Is Seidl's plan optimal for four electrons with a softened Coulomb repulsion?

On a continuous line, the unit cells from x = 0 to 7 have constant densities ρ = A 0.7, B 0.8, C 0.4, D 0.2, E 0.6, F 0.85, G 0.45. Pairs at distance d repel with w = 1/√(d² + 2.25). V is the least mean repulsion of any plan, a joint distribution of the 4 positions with density ρ.

Bounds on V are rounded outwards (lower ones down, upper ones up), and percentages come from the printed numbers. Numbers after “at least” are rounded down, and those after “within” up, as is the constant κ.

With ∫xρ = 13.55 and ∫x²ρ ≈ 64.1333, the mean d² of a pair is at most (2/3)(64.1333 − 183.6025/4) ≈ 12.155, which would need a fixed centre of mass. As w is falling and convex in d², V ≥ 1.580.

The running totals of ρ are 0.7, 1.5, 1.9, 2.1, 2.7, 3.55, 4. Seidl's plan puts particles where they reach t, t + 1, t + 2 and t + 3, for t uniform in (0, 1), moving linearly through
t | positions | repulsion, at the unrounded positions
0 | 0, 1.38, 3.5, 5.35 | 1.973
0.1 | 0.14, 1.5, 4, 5.47 | 1.971
0.5 | 0.71, 2, 4.67, 5.94 | 1.999
0.55 | 0.79, 2.13, 4.75, 6 | 2.001
0.7 | 1, 2.5, 5, 6.33 | 1.970
0.9 | 1.25, 3, 5.24, 6.78 | 1.926
1 | 1.38, 3.5, 5.35, 7 | 1.922
Integrating over t gives V ≤ 1.97039. The plan would be optimal if w were convex in d, but w is concave below d ≈ 1.06. The tangent at d = 1.91 stays under w down to 0, and using it on that stretch makes w convex and gives V ≥ 1.95593. The two differ because neighbours come within 1.25.

A plan on cell centres becomes a continuous one, with the same distances, when all particles slide together across their cells. This one gives V ≤ 2.026:
probability | cells | d | repulsion, rounded
0.1 | ABDF | 1, 3, 5, 2, 4, 2 | 0.5547 + 0.2981 + 0.1916 + 0.4000 + 0.2341 + 0.4000 = 2.0785
0.2 | ABEF | 1, 4, 5, 3, 4, 1 | 0.5547 + 0.2341 + 0.1916 + 0.2981 + 0.2341 + 0.5547 = 2.0673
0.2 | ACEG | 2, 4, 6, 2, 4, 2 | 0.4000 + 0.2341 + 0.1617 + 0.4000 + 0.2341 + 0.4000 = 1.8299
0.2 | ACFF | 2, 5, 5, 3, 3, 0 | 0.4000 + 0.1916 + 0.1916 + 0.2981 + 0.2981 + 0.6667 = 2.0461
0.05 | BBEF | 0, 3, 4, 3, 4, 1 | 0.6667 + 0.2981 + 0.2341 + 0.2981 + 0.2341 + 0.5547 = 2.2858
0.15 | BBEG | 0, 3, 5, 3, 5, 2 | 0.6667 + 0.2981 + 0.1916 + 0.2981 + 0.1916 + 0.4000 = 2.0461
0.1 | BDFG | 2, 4, 5, 2, 3, 1 | 0.4000 + 0.2341 + 0.1916 + 0.4000 + 0.2981 + 0.5547 = 2.0785

For a lower bound, take any plan and round each coordinate up or down at random, independently and without bias, to a mesh of spacing h. That adds a variance of h²/6 on average, so if w″ ≤ κ the repulsion rises by at most κh²/6 for each pair, or κh² in all. Here w″ peaks at d² = 3.375, and κ = 0.06 suffices. Whatever the plan, each cell's weight goes equally to its ends, giving node occupations m. So for any potential u on the nodes, the rounded plan costs at least the mesh bound, Σmu + min(repulsion − Σu), minimized over all their configurations. For h = 1, with an optimal u rounded:
x = 0, 1, 2, 3, 4, 5, 6, 7: m = 0.35, 0.75, 0.6, 0.3, 0.4, 0.725, 0.65, 0.225; u = 0.078, 0.318, 0.341, 0.353, 0.469, 0.467, 0.249, 0
Rounded down, Σmu is 1.2643 and the minimum is 0.6914, with particles at 1, 3, 5 and 6.

Finer meshes, with upper bounds from sliding plans across cells of side h (the best of which stands for V in gap/V), give
h | nodes | mesh bound | κh², rounded up | V ≥ | V ≤ | gap/V | time
1 | 8 | 1.955 | 0.060 | 1.895 | 2.026 | 6.7% | 0.01 s
1/2 | 15 | 1.9684 | 0.0150 | 1.9534 | 1.9803 | 1.4% | 0.01 s
1/4 | 29 | 1.9688 | 0.0038 | 1.9650 | 1.9725 | 0.38% | 0.04 s
1/8 | 57 | 1.96937 | 0.00094 | 1.96843 | 1.97032 | 0.096% | 0.5 s
1/16 | 113 | 1.96953 | 0.00024 | 1.96929 | 1.96971 | 0.021% | 4 s

In the finest mesh plan, particles can coincide, and the centre of mass has variance 0.20, against 0.23 in Seidl's. A particle's mean distance to its nearest neighbour, by its cell, is (uncertified)
cell | A | B | C | D | E | F | G
Seidl's plan | 1.35 | 1.48 | 1.51 | 1.78 | 1.34 | 1.44 | 1.42
mesh plan | 1.43 | 1.37 | 1.58 | 1.81 | 1.41 | 1.35 | 1.49

The best of these bounds are 1.96929 ≤ V ≤ 1.96971, so Seidl's plan is too high by at least 0.034%. Changing the range in w = 1/√(d² + s), and taking the better of the mesh h = 1/8 and the bounds from Seidl's plan:
s | V ≥ | V ≤ | Seidl's plan | which is
0.25 | 2.4200 | 2.4201 | 2.4201 | optimal, as the tangent at d = 0.64 leaves w unchanged at all its distances
1 | 2.205079 | 2.205083 | 2.205083 | within 0.00019%, but not proved optimal
6.25 | 1.57339 | 1.57388 | 1.57973 | too high by at least 0.37%
20.25 | 1.09051 | 1.09067 | 1.09713 | too high by at least 0.59%